BC¹⁰⁺ at a bond length of 0.6, lowest π state: bounding the mean distance from the nucleus of charge 5 from both sides by a moment bootstrap

An electron moves around two fixed nuclei on the z axis: A, of charge 6, at z = −0.3, and B, of charge 5, at z = 0.3. Its distances are a from A and b from B. E is the lowest level with angular momentum 1 about the z axis. In atomic units, without the constant Coulomb energy between A and B,
  H = −∇²/2 + V, with V = −6/a − 5/b.
Take it as known from a trial state that E ≤ −11.37982. The trial state's other means are not bounds, however. The task is to bound the mean distance from the nucleus of charge 5 in the exact state, without a basis set.

The configurations are |a − b| ≤ 0.6 ≤ a + b. Let c = (a² + b² − 0.36)/(2ab), the cosine of the angle between the directions to A and B. The lowest state is unique and has no nodes beyond those that its symmetry forces, so it is χ times a function of a and b, where χ = x + iy. As ∇²χ = 0, ∇²(χf) = χΔf, where Δf = ∇²f + 2∇χ·∇f/χ. Then
  |∇a|² = 1, |∇b|² = 1, ∇a·∇b = c, Δa = 4/a, Δb = 4/b.
The quantity to bound is the mean of O = b. In the trial state, which comes from a large variational calculation, this mean is about 0.708 (computed).

Let ψ be the lowest state, ⟨X⟩ the mean of X with weight |ψ|², and g = ∇ ln(ψ/χ). For any function f, ⟨f(H − E)⟩ = 0, which after integrating by parts reads
  ⟨f|g|²/2 + f(V − E) − Δf/4⟩ = 0.
For any vector field Y, integrating by parts gives
  ⟨Y·g + div Y/2⟩ = 0,
where div includes the weight |χ|², so that div(h∇v) = ∇h·∇v + hΔv. Here Y and ∇f must stay bounded near the charges, have no jumps, and grow at most like a power, so that no boundary term is left. The bootstrap keeps a few of these identities, forgets that they come from a wave function, and allows any probability distribution of the configuration and of g that satisfies them. The bound is the most extreme mean of any allowed distribution. An identity that this distribution already satisfies can't improve it alone. One that it violates may not either, if other distributions tie with it. To prove a bound, add the identities with multipliers, so that f and Y become sums. Completing the square in g gives
  ⟨f(V − E) − Δf/4 + div Y/2 − |Y|²/(2f)⟩ ≤ 0, provided that f ≥ 0.
As f ≥ 0, this stays true with E raised to −11.37982. Call the function in these brackets U. Then if O + U ≥ C everywhere, ⟨O⟩ ≥ C, and if O − U ≤ C everywhere, ⟨O⟩ ≤ C. “Proved” means that this was verified rigorously for all configurations by Bernstein subdivision. Proved bounds are rounded outwards. Limits are for ε → 0⁺, and a vanishing probability can still add to a mean that is large there. The distributions are rounded, so they meet even the kept identities only to within about 3% of their terms.

Each round scans a list of 27 simple identities for single additions, taking each f with its matching Y. It also looks for groups, by adding all the identities up to some degree and, if they gain, dropping the least useful in turn. It sets aside additions that gain too little, are numerically doubtful, or would bring more than 6 new identities or 14 in all. Of the rest it keeps the one with the largest estimate of ln(old gap/new gap)/(n + 1), even if another has a better bound. Here n is the number of identities added, and the gap is to the trial state's mean of O. Any other additions shown are picked afterwards, and only if their bounds are worse and don't nearly tie. The tests on the distributions also come afterwards, and play no part in the choice.

First the lower bound. Start with (1), (2) and (3):
  (1) f = 1: ⟨|g|²⟩/2 − 6⟨1/a⟩ − 5⟨1/b⟩ − E = 0.
  (2) Y = ∇a: ⟨∇a·g⟩ + 2⟨1/a⟩ = 0.
  (3) Y = ∇b: ⟨∇b·g⟩ + 2⟨1/b⟩ = 0.
With f = 0.01 and Y = 0.03∇a + 0.06∇b, ⟨O⟩ ≥ 0.23 is proved.

Round 1. Some of the candidate identities:
  (4) f = a: ⟨a|g|²⟩/2 − ⟨1/a⟩ − 6 − 5⟨a/b⟩ − E⟨a⟩ = 0.
  (5) Y = a∇b: ⟨a∇b·g⟩ + 2⟨a/b⟩ + ⟨c⟩/2 = 0.
  (6) f = b: ⟨b|g|²⟩/2 − ⟨1/b⟩ − 5 − 6⟨b/a⟩ − E⟨b⟩ = 0.
  (7) Y = b∇a: ⟨b∇a·g⟩ + 2⟨b/a⟩ + ⟨c⟩/2 = 0.
  (8) Y = b∇b: ⟨b∇b·g⟩ + 5/2 = 0.
  (9) Y = a∇a: ⟨a∇a·g⟩ + 5/2 = 0.
  (10) f = ab: ⟨ab|g|²⟩/2 − ⟨a/b⟩ − ⟨b/a⟩ − 5⟨a⟩ − 6⟨b⟩ − ⟨c⟩/2 − E⟨ab⟩ = 0.
  (11) Y = ab∇a: ⟨ab∇a·g⟩ + 5⟨b⟩/2 + ⟨ac⟩/2 = 0.
  (12) Y = ab∇b: ⟨ab∇b·g⟩ + 5⟨a⟩/2 + ⟨bc⟩/2 = 0.
Adding identities to those kept so far would give (computed):
  (6), (7) and (8): ⟨O⟩ ≥ 0.42
  (4), (5) and (9): ⟨O⟩ ≥ 0.61
  (10), (11) and (12): ⟨O⟩ ≥ 0.42
Keep (4), (5) and (9). Leaving one of them out would give, for example (computed):
  (4) and (5) alone: ⟨O⟩ ≥ 0.56
  (4) and (9) alone: ⟨O⟩ ≥ 0.40
With f = 0.18 + 0.051a and Y = (0.67 − 0.3a)∇a + (0.13 + 0.7a)∇b, ⟨O⟩ ≥ 0.604 is proved.
The allowed distribution with the smallest ⟨O⟩ is about this one (computed), which no wave function has:
  probability 0.67 at a = 0.556, b = 0.434 (on the side of B), with g = −2.42∇a − 2.49∇b
  probability 0.22 at a = 0.36, b = 0.96 (on the axis, on the side of A), with g = −2.83∇a − 1.93∇b
  probability 0.11 at a = 1.56, b = 0.96 (on the axis, on the side of B), with g = −0.78∇a − 4.71∇b

Round 2. Some of the candidate identities, tested on this distribution with E = −11.37982:
  (7) as above.
    Here the left side is −2.50 + 2.35 + 0.26 ≈ 0.11.
  (6) as above.
    Here the left side is 6.24 − 1.89 − 5.00 − 7.06 + 6.91 ≈ −0.80.
  (8) as above.
    Here the left side is −2.51 + 2.50 ≈ −0.01.
  (12) as above.
    Here the left side is −1.78 + 1.56 + 0.20 ≈ −0.02.
  (13) f = a²: ⟨a²|g|²⟩/2 − 5/2 − 5⟨a²/b⟩ − 6⟨a⟩ − E⟨a²⟩ = 0.
    Here the left side is 5.96 − 2.50 − 3.93 − 3.74 + 5.73 ≈ 1.52.
  (14) Y = a²∇a: ⟨a²∇a·g⟩ + 3⟨a⟩ = 0.
    Here the left side is −2.25 + 1.87 ≈ −0.38.
  (15) Y = a²∇b: ⟨a²∇b·g⟩ + 2⟨a²/b⟩ + ⟨ac⟩ = 0.
    Here the left side is −2.26 + 1.57 + 0.36 ≈ −0.33.
Adding identities to those kept so far would give (computed):
  (7): ⟨O⟩ ≥ 0.613
  (6), (7) and (8): ⟨O⟩ ≥ 0.620
  (13), (14) and (15): ⟨O⟩ ≥ 0.616
  (6), (8), (12), (13) and (15): ⟨O⟩ ≥ 0.685
Keep (6), (8), (12), (13) and (15). Leaving one of them out would give, for example (computed):
  (6), (8), (12) and (13) alone: ⟨O⟩ ≥ 0.674
  (6), (8), (13) and (15) alone: ⟨O⟩ ≥ 0.669
With f = 0.4369 − 0.025a − 0.194b + 0.045a² and Y = (0.949 − 0.3a)∇a + (0.668 + 0.4a − 0.4b + 0.26a² − 0.3ab)∇b, ⟨O⟩ ≥ 0.684 is proved.
One more round was tried, but did not end in a better proved bound.

Now the upper bound. Start with (1), (2) and (3).
No bound is found with these alone, so the search first adds (6) and (7).
With f = 0.001 + 0.1461b and Y = (0.003 + 0.44b)∇a + 0.09∇b, ⟨O⟩ ≤ 0.772 is proved.

Round 1. Adding identities to those kept so far would give (computed):
  (8): ⟨O⟩ ≤ 0.759
  (5): ⟨O⟩ ≤ 0.763
  (9): ⟨O⟩ ≤ 0.735
Keep (9). With f = 0.024 + 0.194b and Y = (−0.01 − 0.05a + 0.72b)∇a + 0.213∇b, ⟨O⟩ ≤ 0.737 is proved.
The allowed distribution with the largest ⟨O⟩ is about this one (computed), which no wave function has:
  probability 0.655 at a = 0.78, b = 0.6 (on the side of B), with g = −2.73∇a − 1.52∇b
  probability 0.27 at a = 0.6, b = 1.2 (on the axis, on the side of A), with g = −3.21∇a − 0.83∇b
  probability 0.075 at a = 0.4, b = 0.2 (between A and B, on the side of B), with g = −1.82∇a − 3.39∇b
  probability 0.22ε at a = ε, b = 0.6 + ε (at A), with g = −3.01∇a − 1.52∇b

Round 2. Some of the candidate identities, tested on this distribution with E = −11.37982:
  (16) f = b²: ⟨b²|g|²⟩/2 − 5/2 − 6⟨b²/a⟩ − 5⟨b⟩ − E⟨b²⟩ = 0.
    Here the left side is 4.96 − 2.50 − 6.22 − 3.66 + 7.14 ≈ −0.28.
  (17) Y = b²∇b: ⟨b²∇b·g⟩ + 3⟨b⟩ = 0.
    Here the left side is −2.35 + 2.20 ≈ −0.15.
  (18) Y = b²∇a: ⟨b²∇a·g⟩ + 2⟨b²/a⟩ + ⟨bc⟩ = 0.
    Here the left side is −2.44 + 2.07 + 0.56 ≈ 0.19.
  (13) as above.
    Here the left side is 3.83 − 2.50 − 4.03 − 4.22 + 5.78 ≈ −1.14.
  (14) as above.
    Here the left side is −1.86 + 2.11 ≈ 0.25.
  (15) as above.
    Here the left side is −1.72 + 1.61 + 0.46 ≈ 0.35.
  (5) as above.
    Here the left side is −2.38 + 2.27 + 0.31 ≈ 0.20.
Adding identities to those kept so far would give (computed):
  (13), (14) and (15): ⟨O⟩ ≤ 0.7312
  (16), (17) and (18): ⟨O⟩ ≤ 0.7223
  (5): ⟨O⟩ ≤ 0.7300
Keep (16), (17) and (18). Leaving one of them out would give, for example (computed):
  (16) and (17) alone: no gain (meaning under about 1% of what is left to gain)
  (16) and (18) alone: ⟨O⟩ ≤ 0.7288
With f = 0.0621 + 0.086b + 0.1b² and Y = (0.096 − 0.06a + 0.38b + 0.35b²)∇a + (0.2 + 0.1b²)∇b, ⟨O⟩ ≤ 0.723 is proved.
The allowed distribution with the largest ⟨O⟩ is about this one (computed), which no wave function has:
  probability 0.791 at a = 0.68, b = 0.64 (on the side of B), with g = −2.79∇a − 1.52∇b
  probability 0.14 at a = 0.74, b = 1.34 (on the axis, on the side of A), with g = −3.33∇a − 1.06∇b
  probability 0.036 at a = 0.085, b = 0.515 (between A and B, on the side of A), with g = −2.85∇a − 1.7∇b
  probability 0.033 at a = 0.63, b = 0.17 (on the side of B), with g = −1.67∇a − 2.55∇b

Round 3. Some of the candidate identities, tested on this distribution with E = −11.37982:
  (5) as above.
    Here the left side is −2.22 + 2.09 + 0.29 ≈ 0.16.
  (8) as above.
    Here the left side is −2.42 + 2.50 ≈ 0.08.
Adding identities to those kept so far would give (computed):
  (5): ⟨O⟩ ≤ 0.7172
  (8): ⟨O⟩ ≤ 0.7197
Keep (5). With f = 0.1124 + 0.112b + 0.1b² and Y = (0.1996 − 0.114a + 0.53b + 0.36b²)∇a + (0.31 + 0.06a + 0.08b²)∇b, ⟨O⟩ ≤ 0.7175 is proved.
The allowed distribution with the largest ⟨O⟩ is about this one (computed), which no wave function has:
  probability 0.449 at a = 0.452, b = 0.635 (on the side of A), with g = −2.81∇a − 1.65∇b
  probability 0.19 at a = 0.75, b = 0.88 (on the side of A), with g = −2.98∇a − 1.45∇b
  probability 0.18 at a = 0.634, b = 0.324 (on the side of B), with g = −2.12∇a − 2.24∇b
  probability 0.088 at a = 0.67, b = 1.27 (on the axis, on the side of A), with g = −3.31∇a − 1.15∇b
  probability 0.088 at a = 1.64, b = 1.04 (on the axis, on the side of B), with g = −2.83∇a − 1.47∇b
  probability 0.005 at a = 0.05, b = 0.55 (between A and B, on the side of A), with g = −2.91∇a − 1.65∇b

Round 4. Some of the candidate identities, tested on this distribution with E = −11.37982:
  (19) f = a²b: ⟨a²b|g|²⟩/2 − ⟨a²/b⟩ − 5⟨b⟩/2 − 5⟨a²⟩ − 6⟨ab⟩ − ⟨ac⟩ − E⟨a²b⟩ = 0.
    Here the left side is 4.17 − 0.75 − 1.79 − 2.74 − 3.10 − 0.44 + 5.37 ≈ 0.72.
  (20) Y = a²b∇a: ⟨a²b∇a·g⟩ + 3⟨ab⟩ + ⟨a²c⟩/2 = 0.
    Here the left side is −1.94 + 1.55 + 0.21 ≈ −0.18.
  (21) Y = a²b∇b: ⟨a²b∇b·g⟩ + 5⟨a²⟩/2 + ⟨abc⟩ = 0.
    Here the left side is −1.86 + 1.37 + 0.39 ≈ −0.10.
  (14) as above.
    Here the left side is −2.16 + 1.99 ≈ −0.17.
  (11) as above.
    Here the left side is −2.05 + 1.79 + 0.22 ≈ −0.04.
  (13) as above.
    Here the left side is 4.65 − 2.50 − 3.74 − 3.98 + 6.23 ≈ 0.66.
  (15) as above.
    Here the left side is −2.06 + 1.50 + 0.44 ≈ −0.12.
  (4) as above.
    Here the left side is 5.38 − 1.82 − 6.00 − 5.10 + 7.55 ≈ 0.01.
Adding identities to those kept so far would give (computed):
  (19), (20) and (21): ⟨O⟩ ≤ 0.7140
  (14): ⟨O⟩ ≤ 0.7157
  (11): ⟨O⟩ ≤ 0.7170
  (13), (14) and (15): ⟨O⟩ ≤ 0.7151
  (4): no gain
Keep (19), (20) and (21). Leaving one of them out would give, for example (computed):
  (19) and (21) alone: ⟨O⟩ ≤ 0.7166
  (19) and (20) alone: ⟨O⟩ ≤ 0.7169
With f = 0.13085 + 0.1467b + 0.091b² and Y = (0.2572 − 0.099a + 0.65b + 0.3b² − 0.1a²b)∇a + (0.33 + 0.13a + 0.07b² + 0.1a²b)∇b, ⟨O⟩ ≤ 0.7143 is proved.

Together, 0.684 ≤ ⟨O⟩ ≤ 0.7143.